A sum of squares for a Heisenberg magnet on a graph of five sites and seven bonds

Site i has spin sᵢ and spin vector Sᵢ (ħ = 1). Enclose the lowest eigenvalue E₀ of
  (a) H = 3S₁·S₂ + 3S₁·S₃ + S₁·S₄ + 3S₂·S₃ + S₂·S₄ + S₃·S₄ + S₄·S₅, with all spins 1/2
  (b) H = 5S₁·S₂ + 5S₁·S₃ + 5S₁·S₄ + 5S₂·S₃ + 5S₂·S₄ + 5S₃·S₄ + S₄·S₅, with all spins 1/2

Bounds are rounded outwards (lower ones down, upper ones up). Percentages come from the rounded numbers as printed.

(a) The aim is to write the energy as a constant plus squares A†A, whose means cannot be negative. Write [i j] for 4Sᵢ·Sⱼ. For spins ½, [i j]² = 3 − 2[i j] and [i j][j k] + [j k][i j] = 2[i k]. H is unchanged by the site permutations (1 2 3) and (1 2). Average the ground state over the group that these generate, and write ≃ between operators that then have equal means. Let K = 4H ≃ 9[1 2] + 3[1 4] + [4 5], and take
  A₁ = 3 + [1 2] + [1 3] + [2 3]
    A₁² = 18 + 6[1 2] + 6[1 3] + 6[2 3] ≃ 18 + 18[1 2]
  A₂ = 1 − [1 5] − [2 5] − [3 5]
    A₂² = 10 − 4[1 5] − 4[2 5] − 4[3 5] + 2[1 2] + 2[1 3] + 2[2 3] ≃ 10 − 12[1 5] + 6[1 2]
  A₃ = 4 + [1 4] + [2 4] + [3 4] + [4 5]
    A₃² = 28 + 6[1 4] + 6[2 4] + 6[3 4] + 6[4 5] + 2[1 2] + 2[1 3] + 2[1 5] + 2[2 3] + 2[2 5] + 2[3 5] ≃ 28 + 18[1 4] + 6[4 5] + 6[1 2] + 6[1 5]
Let W = 5A₁² + A₂² + 2A₃², and compare it with the energy term by term:
operator | coefficient in W | in 12K
[1 2] | 5·18 + 6 + 2·6 = 108 | 108
[1 4] | 2·18 = 36 | 36
[4 5] | 2·6 = 12 | 12
[1 5] | −12 + 2·6 = 0 | 0
1 | 5·18 + 10 + 2·28 = 156 | 0
So 12K ≃ W − 156. As ⟨W⟩ ≥ 0, 4E₀ ≥ −13.

For an upper bound, take the state with
  S₁ + S₅ (spin 1) and S₄ coupled to spin 1/2 up, with scalar product −1 and ⟨S₁ᶻ⟩ = ⟨S₅ᶻ⟩ = 1/3, ⟨S₄ᶻ⟩ = −1/6
  the singlet S₂·S₃ = −3/4
In a group of sites at its largest spin p, Sᵢ acts as sᵢ/p times the group's spin, and an inner bond gives sᵢsⱼ. The moments follow from a rule: if spins p and q are coupled to total spin S with Sᶻ = S, the first has the mean z component [S(S+1) + p(p+1) − q(q+1)]/(2S + 2). A bond between separate factors of the state gives ⟨Sᵢᶻ⟩⟨Sⱼᶻ⟩. This gives ⟨H⟩ = −1/2 + 3·(−3/4) − 1/2 = −13/4 = −3.25. The bounds meet, so E₀ = −13/4 = −3.25.

(b) Average as before. Let K = 4H ≃ 15[1 2] + 15[1 4] + [4 5], and take
  A₁ = 3 + [1 2] + [1 3] + [1 4]
    A₁² = 18 + 4[1 2] + 4[1 3] + 4[1 4] + 2[2 3] + 2[2 4] + 2[3 4] ≃ 18 + 10[1 2] + 8[1 4]
  A₂ = 6 + 2[1 4] + 2[2 4] + 2[3 4] + [4 5]
    A₂² = 75 + 16[1 4] + 16[2 4] + 16[3 4] + 10[4 5] + 8[1 2] + 8[1 3] + 4[1 5] + 8[2 3] + 4[2 5] + 4[3 5] ≃ 75 + 48[1 4] + 10[4 5] + 24[1 2] + 12[1 5]
Let W = 60A₁² + 5A₂²:
operator | in W | in 48K
[1 2] | 60·10 + 5·24 = 720 | 720
[1 4] | 60·8 + 5·48 = 720 | 720
[4 5] | 5·10 = 50 | 48
[1 5] | 5·12 = 60 | 0
1 | 60·18 + 5·75 = 1455 | 0
So 48K ≃ W − 1455 − 2[4 5] − 60[1 5]. As ⟨W⟩ ≥ 0 and each bracket is −3 or 1, 4E₀ ≥ (−1455 − 2 − 60)/48 = −1517/48 ≥ −31.6042.

For an upper bound, take 5a − b, where a = (1,2)(3,4), b = (1,2)(4,5) are products of singlets (↑↓ − ↓↑)/√2, with the free spin up. Between two of them, Sᵢ·Sⱼ is −3/4 or 3/4 times the overlap if their bonds link i to j in an odd or even number of steps, and otherwise 0. So
  ⟨a|H|a⟩ = (3/4)(−5 − 5) = −15/2
  ⟨a|b⟩ = −1/2, ⟨a|H|b⟩ = (−3/8)(−5 − 5 − 1) = 33/8
  ⟨b|H|b⟩ = (3/4)(−5 − 1) = −9/2
and ⟨H⟩ = [25·(−15/2) − 10·(33/8) − 9/2]/[25 − 10·(−1/2) + 1] = −933/124 ≤ −7.5241.

Hence −7.9011 ≤ E₀ ≤ −7.5241, a gap of 5.0% of the trial energy's depth below the spectrum's mean (at 0). Numerically (uncertified) E₀ ≈ −7.5413, so the lower bound has 95% of the slack.